The best order of 6 unequal ions in a linear harmonic trap

6 classical particles move on the x axis: 2 of kind A (charge q = 1, trap energy 0.5x² − 0.1x), 2 of kind B (charge q = 2, trap energy x² + 0.2x) and 2 of kind C (charge q = 2, trap energy x² − x). A pair at distance r adds qq′/r. Find the order in the ground state, and enclose its energy E₀.

Bounds, including the cost of other orders, are rounded outwards (lower ones down, upper ones up), and the closest rival's energy down and its slack up. Percentages come from the printed bounds.

In a fixed order each pair energy is convex in x′ − x, so it lies above its tangent at trial positions, a constant force qq′/r². The particles then decouple. With G the net force on one from the others and the linear term, minimizing kx²/2 − Gx, where k = q, gives E ≥ E_trial − Σ (kx − G)²/(2k) for that whole order. Take BBAACC at −2.18, −1, −0.15, 0.5, 1.36, 2.55. For each later particle, a row gives the distance, the pair energy and the force on that particle.
B₁ | 1.18, 3.3898, 2.873 | 2.03, 0.9852, 0.485 | 2.68, 0.7463, 0.278 | 3.54, 1.1299, 0.319 | 4.73, 0.8457, 0.179
B₂ | 0.85, 2.3529, 2.768 | 1.5, 1.3333, 0.889 | 2.36, 1.6949, 0.718 | 3.55, 1.1268, 0.317
A₃ | 0.65, 1.5385, 2.367 | 1.51, 1.3245, 0.877 | 2.7, 0.7407, 0.274
A₄ | 0.86, 2.3256, 2.704 | 2.05, 0.9756, 0.476
C₅ | 1.19, 3.3613, 2.825
particle | G | kx | slack
B₁ | −4.334 | −4.36 | 0.00017
B₂ | −2.019 | −2 | 9.0×10⁻⁵
A₃ | −0.165 | −0.15 | 0.00011
A₄ | 0.454 | 0.5 | 0.0011
C₅ | 2.793 | 2.72 | 0.0013
C₆ | 5.071 | 5.1 | 0.00021
The rows' pair energies sum to 7.0969 + 6.5079 + 3.6037 + 3.3012 + 3.3613, and the trap adds 9.6598. The minimum for BBAACC is therefore in [33.5278, 33.5309].

trial for BBAACC | lower | upper | gap/E₀
equal spacing 0.9 from −2.05, matched to the equilibrium | 24.7 | 34.5 | 29%
equilibrium rounded to 0.1 | 32.89 | 33.59 | 2.1%
equilibrium rounded to 0.01 | 33.5278 | 33.5309 | 0.0092%
equilibrium rounded to 0.001 | 33.530545 | 33.530605 | 0.00018%

The closest rival, ABBACC, taken at −2.54, −1.5, −0.42, 0.45, 1.33, 2.53, has the unbalanced forces 0.023, −0.052, 0.106, −0.115, 0.084, −0.036, so it can't go below its energy less its slack, 33.643 − 0.013 = 33.63. Certifying all 90 orders at their equilibria, in interval arithmetic, took 0.1 s. The table has the lowest 14 and the highest two.
rank | order | spacings | E, at least
1 | BBAACC | 1.18, 0.85, 0.65, 0.87, 1.19 | 33.530599
2 | ABBACC | 1.04, 1.09, 0.86, 0.89, 1.19 | 33.643
3 | BABACC | 0.96, 0.85, 0.85, 0.88, 1.19 | 33.655
4 | ABABCC | 1.03, 0.88, 0.83, 1.12, 1.20 | 33.877
5 | BBACAC | 1.18, 0.87, 0.86, 0.84, 0.97 | 33.881
6 | BAABCC | 0.94, 0.66, 0.81, 1.11, 1.20 | 33.919
7 | AABBCC | 0.81, 0.89, 1.05, 1.13, 1.21 | 33.993
8 | ABBCAC | 1.04, 1.10, 1.09, 0.85, 0.98 | 34.039
9 | BABCAC | 0.96, 0.86, 1.08, 0.85, 0.98 | 34.045
10 | BBACCA | 1.19, 0.87, 0.87, 1.08, 1.01 | 34.129
11 | ABBCCA | 1.04, 1.10, 1.11, 1.10, 1.01 | 34.296
12 | BABCCA | 0.96, 0.87, 1.10, 1.09, 1.01 | 34.299
13 | BBCAAC | 1.20, 1.10, 0.80, 0.66, 0.96 | 34.362
14 | BBCACA | 1.20, 1.11, 0.82, 0.88, 1.00 | 34.58
89 | CCABAB | 1.10, 0.76, 0.75, 0.82, 0.88 | 41.21
90 | CCAABB | 1.09, 0.74, 0.58, 0.76, 1.10 | 41.57
The first equilibrium's energy is at most 33.530600. So 33.530599 ≤ E₀ ≤ 33.530600, and the ground state is BBAACC. Any other order costs at least 0.11 more, about 0.33% of E₀.